Ground-space overlaps and the gap of a 4-state chain with a matrix-product ground state

On an infinite chain with the states |0⟩, |1⟩, |2⟩, |3⟩, Ω has amplitudes ⋯A(s₁)A(s₂)⋯, where
A(0) = [[1,1], [1,1]]
A(1) = [[1,1], [0,1]]
A(2) = [[1,0], [−1,−1]]
A(3) = [[1,−1], [1,−1]]
In H = Σhᵢ, each h projects 2 adjacent sites on the kernel of their density matrix in Ω. Bound the bulk gap Δ.

All bounds are rounded outwards (lower ones down, upper ones up). Percentages come from the printed bounds.

The entries of A(s₁)A(s₂) give the 2-site states that occur in Ω:
(1,1): 2|00⟩ + |01⟩ + 2|03⟩ + 2|10⟩ + |11⟩ + 2|13⟩ + |20⟩ + |21⟩ + |22⟩ + |23⟩ + |31⟩ + 2|32⟩
(1,2): 2|00⟩ + 2|01⟩ − |02⟩ − 2|03⟩ + 2|10⟩ + 2|11⟩ − |12⟩ − 2|13⟩ + |20⟩ + |21⟩ − |23⟩ + |32⟩
(2,1): 2|00⟩ + |01⟩ + 2|03⟩ + |10⟩ − |12⟩ + |13⟩ − 2|20⟩ − |21⟩ − 2|23⟩ + |31⟩ + 2|32⟩
(2,2): 2|00⟩ + 2|01⟩ − |02⟩ − 2|03⟩ + |10⟩ + |11⟩ − |12⟩ − |13⟩ − 2|20⟩ − 2|21⟩ + |22⟩ + 2|23⟩ + |32⟩
They span 4 of 16 dimensions. Products of length 1 span all 2×2 matrices and 2 sites have exactly 4 zero-energy states. So on any longer stretch those differ only by their end indices, and Ω is the infinite chain's only one.

Lower bounds. Let εₘ be the least nonzero level of m consecutive terms with open ends. Terms more than 1 apart commute, so their products are ≥ 0, and ‖h‖ ≤ 1. Squaring the block and adding its translates, as Knabe did, then gives Δ ≥ (mεₘ − 1)/(m − 1). Gosset and Mozgunov's weights j(m + 1 − j) on the terms give (25/21)(ε₄ − 1/5) at m = 4. A semidefinite program also finds a γ for which H² − γH splits into positive m-term pieces and positive distant products, so Δ ≥ γ.
m | largest matrix | εₘ ≥ | Knabe | Gosset–Mozgunov | unknowns in the program | γ | seconds
2 | 62 | 0.6382 | 0.2764 | 0.2764 | 57 | 0.587 | 0.07
3 | 254 | 0.6287 | 0.443 | 0.456 | 1713 | 0.60611 | 5
4 | 1022 | 0.6204 | 0.493 | 0.500 | – | not run | 1

The transfer map E(X) = ΣA(s)XA(s)ᵀ is [[4,1,1,3], [1,0,0,3], [1,0,0,3], [3,1,1,4]] on X₁₁,X₁₂,X₂₁,X₂₂. From (x + 1)x(x − 1)(x − 8) = 0 its top eigenvalue is λ = 8, with left eigenvector L = [[26,7], [7,30]] and right R = [[2,1], [1,2]]. The next in modulus is 1, so the correlation length is 0.481.

Inner products of n-site ground states are entries of Eⁿ:
E²: [[27,7,7,30], [13,4,4,15], [13,4,4,15], [26,7,7,31]]
E³: [[212,57,57,243], [105,28,28,123], [105,28,28,123], [211,57,57,244]]
E⁴: [[1691,455,455,1950], [845,228,228,975], [845,228,228,975], [1690,455,455,1951]]
E⁵: [[13524,3641,3641,15603], [6761,1820,1820,7803], [6761,1820,1820,7803], [13523,3641,3641,15604]]
They fix δ = ‖G_XY G_YZ − G_XYZ‖, where G projects on the zero-energy states of adjacent stretches X, Y, Z. Following Fannes, Nachtergaele and Werner, cover the chain by blocks XY of m terms, s = |X| = |Z| sites apart. Each is at least εₘ(1 − G), and those projectors add up to an operator with gap at least 1 − 2δ. Averaging over the s placements gives Δ ≥ (s/m)εₘ(1 − 2δ):
2+1+2 sites: δ ≤ 0.36, Δ ≥ (2/2)·0.6382·0.28 ≥ 0.178
2+2+2 sites: δ ≤ 0.0211, Δ ≥ (2/3)·0.6287·0.9578 ≥ 0.401
3+2+3 sites: δ ≤ 0.0211, Δ ≥ (3/4)·0.6204·0.9578 ≥ 0.445
Nachtergaele's martingale method instead sorts an excitation by the leftmost site Z at which it leaves the ground space. If YZ has n sites and m terms, X is infinite and δ√n < 1, then Δ ≥ εₘ(1 − δ√n)²/m:
∞+2+1 sites: δ ≤ 0.0212, δ√3 ≤ 0.037, Δ ≥ 0.6382·0.963²/2 ≥ 0.295
∞+3+1 sites: δ ≤ 0.00543, δ√4 ≤ 0.011, Δ ≥ 0.6287·0.989²/3 ≥ 0.204
∞+4+1 sites: δ ≤ 0.000329, δ√5 ≤ 0.001, Δ ≥ 0.6204·0.999²/4 ≥ 0.154

One site has density matrix [[420,309,−123,0], [309,258,−47,−37], [−123,−47,190,33], [0,−37,33,140]]/1008. A single mode Σₓe^(ikx)(Oₓ − ⟨O⟩)Ω is orthogonal to Ω, so Δ is at most its energy f/S, where f and S are the Fourier sums over all x of ⟨O₀†HOₓ⟩ and of the connected Cₓ = ⟨O₀†Oₓ⟩. Cₓ and S come from unrounded values. The 9 best distinct bounds from the |s⟩⟨t|, with k the best multiple of π/2 or π/3 for each O:
O | ⟨O⟩ | C₀, C₁, C₂ | f | k | S | Δ ≤
|0⟩⟨2| | −41/336 | 0.174, 0.000363, 0.00552 | 0.259 − 0.0137 cos k | 0 | 0.186 | 1.32
|0⟩⟨3| | 0 | 5/36, 0, 0 | 0.2057 − 0.008487 cos k | 0 | 5/36 | 1.42
|1⟩⟨2| | −47/1008 | 0.186, 0.0208, 0.00285 | 0.287 + 0.0259 cos k | 0 | 0.234 | 1.34
|2⟩⟨0| | −41/336 | 0.402, 0.000363, 0.00552 | 0.4229 − 0.04347 cos k | 0 | 0.4143 | 0.916
|2⟩⟨1| | −47/1008 | 0.254, 0.0208, 0.00285 | 0.28416 + 0.013097 cos k | 0 | 0.30180 | 0.985
|2⟩⟨2| | 95/504 | 0.153, −79/3969, 0.00291 | 0.1716 − 0.001118 cos k | π | 0.1993 | 0.867
|3⟩⟨0| | 0 | 5/12, 0, 0 | 0.482 − 0.0432 cos k | 0 | 5/12 | 1.06
|3⟩⟨1| | −37/1008 | 0.255, 0.0114, 0.000311 | 0.309 + 0.0202 cos k | 0 | 0.278 | 1.19
|3⟩⟨3| | 5/36 | 155/1296, −25/1296, 25/10368 | 0.1263 − 0.01605 cos k | π | 55/336 | 0.870
Optimizing a plane wave of one tensor that replaces the A's on 1, 2, 3, 4 sites (12, 48, 192, 768 parameters, 5 s) gives Δ ≤ 0.60658, 0.60627, 0.60626, 0.60626 at k = 0.

So 0.60611 ≤ Δ ≤ 0.60626, a width of 0.025% of the upper bound. Overlapping blocks reach 73% of the upper bound, and the martingale method 49%.